The third Pᵉ level of four bosons on a centre of charge 4, by projecting the repulsion

Four identical spinless bosons of unit mass and charge −1 move around a fixed charge Z = 4. In the continuum and in atomic units, H = Σᵢ(pᵢ²/2 − 4/rᵢ) + Σᵢ<ⱼ 1/rᵢⱼ. The sector Pᵉ has L = 1 and even parity, with multiplets at E₁ ≤ E₂ ≤ …. Enclose E₃.

Bounds and ranges are rounded outwards (lower ends down, upper ends up), with levels without repulsion and the blocks' levels rounded down. The shares kept and each step's gap come from the printed numbers.

Without repulsion the orbitals lie at −8/n², and Pᵉ begins with 1s²2p3p at −18.889; 1s²2p4p at −18.5; 1s²2p5p at −18.32; 1s²2p6p at −18.223. So E₃ ≥ −18.32. As Z → ∞ the third level becomes 1s²2p5p. The hydrogenic Slater integrals of 1s²2p5p, in units of Z, are F⁰ = 5/8 for 1s²; F⁰ = 59/243, G¹ = 112/2187 for 1s2p; F⁰ = 0.03949, G¹ = 0.002787 for 1s5p; F⁰ = 0.03648, F² = 0.004795, G⁰ = 0.001446, G² = 0.001906 for 2p5p.

For a projector P on pair functions, Cauchy–Schwarz gives 1/r₁₂ ≥ P(P r₁₂ P)⁻¹P (Bazley). With a single function this replaces ⟨1/r₁₂⟩ by 1/⟨r₁₂⟩. At Z = 4 the six pairs of 1s²2p5p Pᵉ are:
pair | number | ⟨1/r₁₂⟩ | ⟨r₁₂⟩ | share kept
1s² S | 1 | F⁰ = 2.500 | 0.5469 | 73%
1s2p P° | 2 | F⁰ + G¹/3 = 1.039 | 1.277 | 75%
1s5p P° | 2 | F⁰ + G¹/3 = 0.1617 | 9.134 | 68%
2p5p Pᵉ | 1 | F⁰ − F²/5 − G⁰ + G²/5 = 0.1378 | 9.238 | 79%
Summed over pairs, that keeps 3.72 of a repulsion of 5.04.

Let P cover all pairs from 1s, 2p–5p, so that a boson outside this set feels no repulsion. Lower all omitted orbitals of each l to the first of them, written for instance ≥3d (Fox). This comparison Hamiltonian splits into blocks. The inner block, with all four in the set, has 66 states, starting at −14.772, −14.672 and −14.418. The others have infinitely degenerate levels. Here are the lowest few, one for each symmetry of the core, which is named by its largest component:
1s² S + ≥3d, ≥3d: −14.160 − 8/9 − 8/9 ≥ −15.938
1s²2p P° + ≥6p: −14.688 − 8/36 ≥ −14.911
The first undercuts −14.418, so E₃ ≥ −15.938.

Next we add hydrogenic shells or compact orbitals r^(l+j) exp(−8r), j = 0, 1, …, whose one-boson levels are also replaced by lower bounds. Compact (1,1) means one s and one p in all. At each step E₃ lies above the lesser of the two block columns, and below full CI in the same orbitals, all verified in interval arithmetic. Gaps are relative to 4.154, the best CI energy's rise above −18.32, and times leave out the integrals and the other moves.
step | added | states | inner block's third level | lowest other block | CI | gap | seconds | other moves tried, and their gaps
1 | 1s, 2p–5p | 66 | −14.418 | S + ≥3d, ≥3d at −15.938 | −13.719 | 53% | 0.2 | –
2 | 6p–7p, 3d–4d, 4f | 957 | −14.687 | P° + ≥8p at −14.808 | −13.979 | 20% | 0.5 | –
3 | compact (1,1) | 1630 | −14.380 | P° + ≥8p at −14.501 | −14.043 | 11% | 0.7 | 8p–9p, 5d, 5f, 5g: 18%
4 | compact (2,2,1) | 3646 | −14.254 | S + ≥5d, ≥5d at −14.379 | −14.108 | 6.5% | 0.8 | 8p–9p, 5d, 5f, 5g: 9.2%
5 | 8p–9p, 5d, 5f, 5g | 12720 | −14.274 | P° + ≥10p at −14.330 | −14.137 | 4.6% | 4.2 | compact (3,3,2,1): 5.1%
6 | compact (3,3,2,1) | 26034 | −14.230 | P° + ≥10p at −14.286 | −14.159 | 3.1% | 11 | 10p–11p: 4.0%
7 | compact (5,4,3,2) | 50301 | −14.211 | P° + ≥10p at −14.267 | −14.166 | 2.4% | 19 | 10p–11p: 2.4%
Step 2 moves the limiting block's ≥3d to ≥5d for two bosons, worth 8(1/9 − 1/25 + 1/9 − 1/25) = 1.14, and the bound, now set by P° + ≥8p, gains 1.130. Step 5 moves the limiting block's ≥5d to ≥6d for two bosons, worth 8(1/25 − 1/36 + 1/25 − 1/36) = 0.196, and the bound, now set by P° + ≥10p, gains 0.049. The block P° + ≥10p still limits the last step. Further shells weren't added, within the limits set on the ladder. Thus −14.267 ≤ E₃ ≤ −14.166, from step 7.

These diagnostics are uncertified, and use unrounded values. The last CI state's repulsion of 3.31 comes mainly from the pair symmetries below. The fourth column is the share that the projection misses in each step's own CI state. The last is how far the third inner level, whichever state that then is, falls if this symmetry's repulsion is dropped.
symmetry | pairs | repulsion | missed at steps 1–7 | fall
S | 1.00 | 2.20 | 26%, 26%, 6.3%, 2.8%, 2.8%, 1.9%, 1.5% | 2.31
P° | 3.99 | 1.07 | 3.8%, 2.7%, 2.0%, 1.4%, 1.3%, 0.79%, 0.53% | 1.68
Pᵉ | 1.00 | 0.0476 | 7.0%, 2.0%, 1.9%, 1.9%, 0.38%, 0.37%, 0.36% | 0.0566
In all 0.039 is missed, 85% of it in S pairs, against a last gap of 0.101 that includes a drop of 0.056 to the block P° + ≥10p. Traces aside, the CI state (in brackets, the inner block's) has 1.997 (1.998) s and 2.002 (2.001) p bosons, and in unscreened orbitals it includes 27% (28%) 1s²2p8p, 25% (23%) 1s²3p8p, 9.1% (11%) 1s²2p9p and 8.4% (9.2%) 1s²3p9p.

A core with L = 0 and even parity can't couple with a free boson to Pᵉ. The Pᵉ continuum starts at the lowest P° level of three bosons, which a separate calculation puts in [−14.15, −14.14]. So E₃ is bound by 0.01 to 0.13. Step 7's other eigenvalues put E₁ in [−14.268, −14.223] and E₂ in [−14.267, −14.183]. With the inner block's next level in place of its third, the best step gives only E₄ ≥ −14.267, which proves no gap above E₃.

Beyond first order, Δ = E₃ + (229/200)Z² − 1.26003Z lies in [−0.988, −0.886]. Projection and CI at other charges give:
Z = 6 (1s, 2p–9p, 3d–4d, 4f + 25 compact): E₃ in [−34.618, −34.560], Δ in [−0.959, −0.900]
Z = 10 (1s, 2p–7p, 3d + 25 compact): E₃ in [−102.928, −102.800], Δ in [−1.029, −0.900]